Extended Bose–Hubbard model on the square lattice at fixed chemical potential: moment bootstrap

Each site of the infinite square lattice holds any number of bosons, n = b†b. A site has 4 neighbours.
H = −Σ_⟨ij⟩ (b_i†b_j + h.c.) + Σ_⟨ij⟩ n_i n_j + 4 Σ n_i(n_i − 1) − 13 Σ n_i.
Bound e, the lowest energy per site over all particle numbers.

Bounds and proved ranges are rounded outwards (lower ends down, upper ends up). Gaps come from the rounded bounds.

For a first lower bound, dropping (b_i − b_j)†(b_i − b_j) ≥ 0 and n_i n_j ≥ 0 from every bond leaves 4n(n − 1) − 17n on each site. For n = 0, 1, 2, … this convex function starts 0, −17, −26, −27, −20, −5, so e ≥ −27.

Trial states give the upper bounds −14.844 from a mean-field product with ⟨n⟩ = 1.63 and |⟨b⟩| = 1.15; −14.995 from a product of clusters of 4 sites.

The bootstrap works with the moments of a large periodic lattice's ground state, which stays a ground state when averaged over the space group, complex conjugation and the global phase. Let 1 be a neighbour of site 0, and average over the choices. Then
e = −13⟨n⟩ + 4⟨b†²b²⟩ − 4⟨b₀†b₁⟩ + 2⟨n₀n₁⟩.
Minimizing this under constraints that the ground state obeys gives a lower bound. For any operators O, the matrix ⟨O†O′⟩ is positive (positivity), and ⟨[H, O]⟩ = 0 (stationarity). As no O can lower the energy, the matrix G(O, O′) = ½⟨O†[H, O′] + O′†[H, O]⟩ is positive too (stability). For example,
G(b, b) = 13⟨n⟩ − 8⟨b†²b²⟩ + 4⟨b₀†b₁⟩ − 4⟨n₀n₁⟩
G(b†, b†) = −13 + 7⟨n⟩ + 8⟨b†²b²⟩ − 4⟨b₀†b₁⟩ + 4⟨n₀n₁⟩
G(n, n) = 4⟨b₀†b₁⟩
G(b², b²) = 18⟨b†²b²⟩ − 16⟨b†³b³⟩ + 8⟨b₀†²b₀b₁⟩ − 8⟨b₀†²b₁†b₀²b₁⟩
G(b†b², b†b²) = 5⟨b†²b²⟩ − 11⟨b†³b³⟩ − 8⟨b†⁴b⁴⟩ + 8⟨b₀†²b₀b₁⟩ − 4⟨b₀†²b₁†b₀²b₁⟩ + 4⟨b₀†³b₀²b₁⟩ − 4⟨b₀†³b₁†b₀³b₁⟩
G(b†², b†²) = −36 + 40⟨n⟩ + 78⟨b†²b²⟩ + 16⟨b†³b³⟩ − 16⟨b₀†b₁⟩ + 32⟨n₀n₁⟩ − 8⟨b₀†²b₀b₁⟩ + 8⟨b₀†²b₁†b₀²b₁⟩
G(b, b†b²) = 5⟨b†²b²⟩ − 8⟨b†³b³⟩ + 4⟨b₀†²b₀b₁⟩ − 4⟨b₀†²b₁†b₀²b₁⟩

The first rung is positivity for the operators 1, b₀², b₀³, and b, b† and n on site 0 and its 4 neighbours. Later rungs add stationarity and stability, which grow with the moments in use, and these groups of operators with their adjoints (not counting any that the first rung has):
hops (8 operators): b_i†b_j, n_j on bonds at site 0
far (40 operators): b within three steps
two-step (28 operators): b_i†b_k for two-step paths that contain site 0
cubics (42 operators): b_i, n_i b_i, n_i b_j, b_i†b_j² on the hops' bonds
pairs (17 operators): b_i², b_i b_j there
quartics (25 operators): b_i†²b_i², b_i†²b_i b_j, n_i n_j there
integers: ⟨O†(n₀ − m)(n₀ − m − 1)O′⟩ is positive, for m = 0…3 and O of degree 2 or less
Each dual certificate is checked in interval arithmetic. Its residual is controlled by a priori bounds ⟨b†ᵏbᵏ⟩ ≤ 3.2, 6.7, 12, 16, … for k = 1, 2, …, which follow from G(bᵏ, bᵏ) ≥ 0.

Each row keeps the earlier constraints. Where there was a choice, the first column shows the gap that each candidate would leave, and the best was taken. Gaps to −14.995 are relative to the size of the best trial state's hopping energy, which is 5.37.
gap if added | added | moments | largest matrix | e ≥ | gap | seconds (other candidates excluded)
– | first rung | 9 | 6 | −18.376 | 63% | 0.03
– | stationarity and stability | 21 | 6 | −18.376 | 63% | 0.02
hops 17%, far 63%, two-step 33%, cubics 34%, pairs 63%, quartics 58%, integers 57% | hops | 66 | 14 | −15.933 | 17% | 0.04
far 17%, two-step 13%, cubics 13%, pairs 14%, quartics 12%, integers 17% | quartics | 154 | 39 | −15.643 | 12% | 0.1
far 12%, two-step 9.3%, cubics 11%, pairs 12%, integers 12% | two-step | 204 | 67 | −15.496 | 9.3% | 0.1
far 9.2%, cubics 8.5%, pairs 9.3%, integers 9.3% | cubics | 445 | 67 | −15.451 | 8.5% | 0.7
far 6.8%, pairs 8.5%, integers 8.4% | far | 868 | 67 | −15.362 | 6.8% | 3
pairs 6.8%, integers 6.8% | integers | 878 | 67 | −15.361 | 6.8% | 3
– | pairs | 878 | 67 | −15.361 | 6.8% | 3
The last rung has 59 stationarity equations. Its gap is 11% without stability, 9.0% without cubics, 9.0% without hops, 8.4% without far, 8.2% without quartics, 8.0% without two-step, 7.0% without stationarity and still 6.8% without integers or without pairs.

Some optimal moments of the first and last rungs follow. They are uncertified, and quantities at an optimum use their unrounded values. Extremizing a moment on the last rung, with the energy held below the best trial state's, proves a range for it. A dash marks a first-rung moment that isn't in e.
moment | first rung | last rung | proved range
⟨n⟩ | 1.75 | 1.65 | 1.52 to 1.75
⟨b†²b²⟩ | 1.31 | 1.60 | 1.27 to 1.89
⟨b₀†b₁⟩ | 1.75 | 1.37 | 1.13 to 1.47
⟨n₀n₁⟩ | 3.06 | 2.60 | 2.17 to 2.94
⟨b†³b³⟩ | – | 0.75 | 0.42 to 1.07
At the last optimum, G(b, b†b²)² ≤ G(b, b) G(b†b², b†b²) reads 0.328² ≤ 3.77 × 2.98. The density is strictly between 1 and 2, which excludes a Mott insulator of integer filling. In all, −15.361 ≤ e ≤ −14.995. Fitted to the last rung's moments, the operator A ≈ b₀ + 0.87n₀b₀ − 0.66 Σ_j b_j + 0.082n₀ Σ_j b_j + 0.0038 Σ_j n_j b_j has ⟨A†A⟩ = 0.021 before rounding, against 1.6 for its first term alone, so its square is a nearly tight constraint.

With stationarity, stability, hops, quartics and two-step added, at other chemical potentials:
coefficient of Σ n | e ≥ | trial state's e | ⟨n⟩
−9 | −9.57 | −9.12 | 1.08 to 1.45
−11 | −12.36 | −11.88 | 1.26 to 1.62
−15 | −18.98 | −18.44 | 1.60 to 1.96
−17 | −22.80 | −22.23 | 1.78 to 2.13